Effective mass along ∇y from the ground state's density, in an orthorhombic lattice with space group Pbcn

In the infinite continuum, H = −∇² + (∇²√ρ)/√ρ has ground state √ρ, where

ρ = 1 − 0.3 C₁ + 0.8 C₂ − 0.3 C₃
C₁ = cos x cos y
C₂ = cos x sin y sin z
C₃ = sin x sin 2z

The coordinates are the phases of the reciprocal basis vectors, in which ∇² = ∂x² + 1.5∂y² + 0.5∂z². For small k along ∇y the lowest band is φ|k|². Bound φ = m/m*, which is also a mean-field condensate's superfluid fraction at this density.

Bounds are rounded outwards (lower ones down, upper ones up). Percentages come from the printed numbers.

For periodic u, the state √ρ exp(iκ(y + u)) has energy κ²J, where J = ⟨ρ|∇(y + u)|²⟩ is a mean over the cell. The best u is exact to order κ², so φ = min J/1.5. Subdividing the cell proves 0.14 ≤ ρ ≤ 1.86, so φ ≥ 0.14. By Cauchy–Schwarz, any conserved current also gives a lower bound. A uniform one gives φ ≥ 1/⟨1/ρ⟩ ≥ 0.83, and straight streamlines (Leggett) the mean of each line's harmonic mean, φ ≥ 0.87. At fixed y, ρ averages to 1, so no u(y) improves on φ ≤ 1.

Any u has a residual r = ∇·ρ∇(y + u), and correcting it would lower J by exactly ⟨r (−∇·ρ∇)⁻¹ r⟩. Replacing ρ there by its extremes puts the minimum between J − R/0.14 and J − R/1.86, where R = ⟨r (−∇²)⁻¹ r⟩. These 13 waves are needed, with −∇²f = tf:

wave | t | mean square
f₁ = cos x sin y | 2.5 | 1/4
f₂ = cos x cos y sin z | 3 | 1/8
f₃ = sin z | 0.5 | 1/2
f₄ = cos 2x sin z | 4.5 | 1/4
f₅ = sin 2x cos y cos z | 6 | 1/8
f₆ = sin 2y | 6 | 1/2
f₇ = cos 2y sin z | 6.5 | 1/4
f₈ = sin 2x sin y sin 2z | 7.5 | 1/8
f₉ = sin 2y cos 2z | 8 | 1/4
f₁₀ = cos 2x sin 2y | 10 | 1/4
f₁₁ = sin 2x cos y cos 3z | 10 | 1/8
f₁₂ = cos 2x cos 2y sin z | 10.5 | 1/8
f₁₃ = cos 2x sin 2y cos 2z | 12 | 1/8

∇y·∇C₁ = −1.5 f₁, ∇y·∇C₂ = 1.5 f₂ and ∇y·∇C₃ = 0. So u = 0 has r = 0.45 f₁ + 1.2 f₂ and R = 0.45²×(1/4)/2.5 + 1.2²×(1/8)/3 ≈ 0.08025, giving 0.617 ≤ φ ≤ 0.972, which gains nothing from below. Next vary u in f₁ and f₂.

−∇·(C₁∇f₁) = (3/4) f₆ + (5/4) f₁₀
−∇·(C₂∇f₁) = (1/2) f₄ − (3/4) f₇ − (5/4) f₁₂
−∇·(C₃∇f₁) = (7/4) f₈
−∇·(C₁∇f₂) = (1/8) f₃ + (5/8) f₄ + (7/8) f₇ + (11/8) f₁₂
−∇·(C₂∇f₂) = (3/8) f₆ − (1/2) f₉ + (5/8) f₁₀ − (3/4) f₁₃
−∇·(C₃∇f₂) = (3/4) f₅ − (5/4) f₁₁

With coefficients c₁ and c₂, J = 1.5 − 0.225 c₁ − 0.3 c₂ + 0.625 c₁² + 0.375 c₂². Near its minimum, u = 0.18 f₁ + 0.4 f₂ has J ≈ 1.4198 and
r = 0.015 f₃ + 0.003 f₄ + 0.09 f₅ − 0.0795 f₆ + 0.213 f₇ + 0.0945 f₈ + 0.16 f₉ − 0.1325 f₁₀ − 0.15 f₁₁ + 0.345 f₁₂ + 0.24 f₁₃.
Then R ≈ 0.00635 (its largest parts being 27% from f₇, 22% from f₁₂ and 13% from f₉), so 0.916 ≤ φ ≤ 0.945. The best u has the symmetry of ∇y·∇ρ, and all such waves up to a cutoff give:

symmetrized waves in u | J/1.5 ≤ | φ ≥ | φ ≤ | width/(1 − φ) | time
4 with t ≤ 3 | 0.947 | 0.916 | 0.945 | 49% | 1 ms
10 with t ≤ 6 | 0.946 | 0.919 | 0.944 | 42% | 4 ms
24 with t ≤ 10.5 | 0.9424 | 0.9355 | 0.9419 | 11% | 0.9 ms
55 with t ≤ 19.5 | 0.9413 | 0.9399 | 0.9412 | 2.2% | 5 ms
125 with t ≤ 34.5 | 0.94100 | 0.94076 | 0.94099 | 0.39% | 6 ms
275 with t ≤ 58.5 | 0.940949 | 0.940919 | 0.940947 | 0.047% | 13 ms
550 with t ≤ 94 | 0.9409422 | 0.9409384 | 0.9409419 | 0.0059% | 51 ms

So 1.0627648 ≤ m*/m ≤ 1.0627689. Second order in ρ − 1 gives 1 − 0.08025/1.5, which is provably too high, by about 9.4% of 1 − φ. Along ∇x, φ lies in [0.9531, 0.9532], so that direction is lighter. Along ∇z, φ lies in [0.9696, 0.9697], so that direction is lighter.

Changing the modulation gives:

ρ | second order | certified φ
1 − 0.15 C₁ + 0.4 C₂ − 0.15 C₃ | 0.9866 | [0.9863, 0.9864]
1 + 0.8 C₂ − 0.3 C₃ | 0.9600 | [0.9565, 0.9566]
1 − 0.3 C₁ − 0.3 C₃ | 0.9865 | [0.9862, 0.9863]
1 − 0.3 C₁ + 0.8 C₂ | 0.9465 | [0.9415, 0.9416]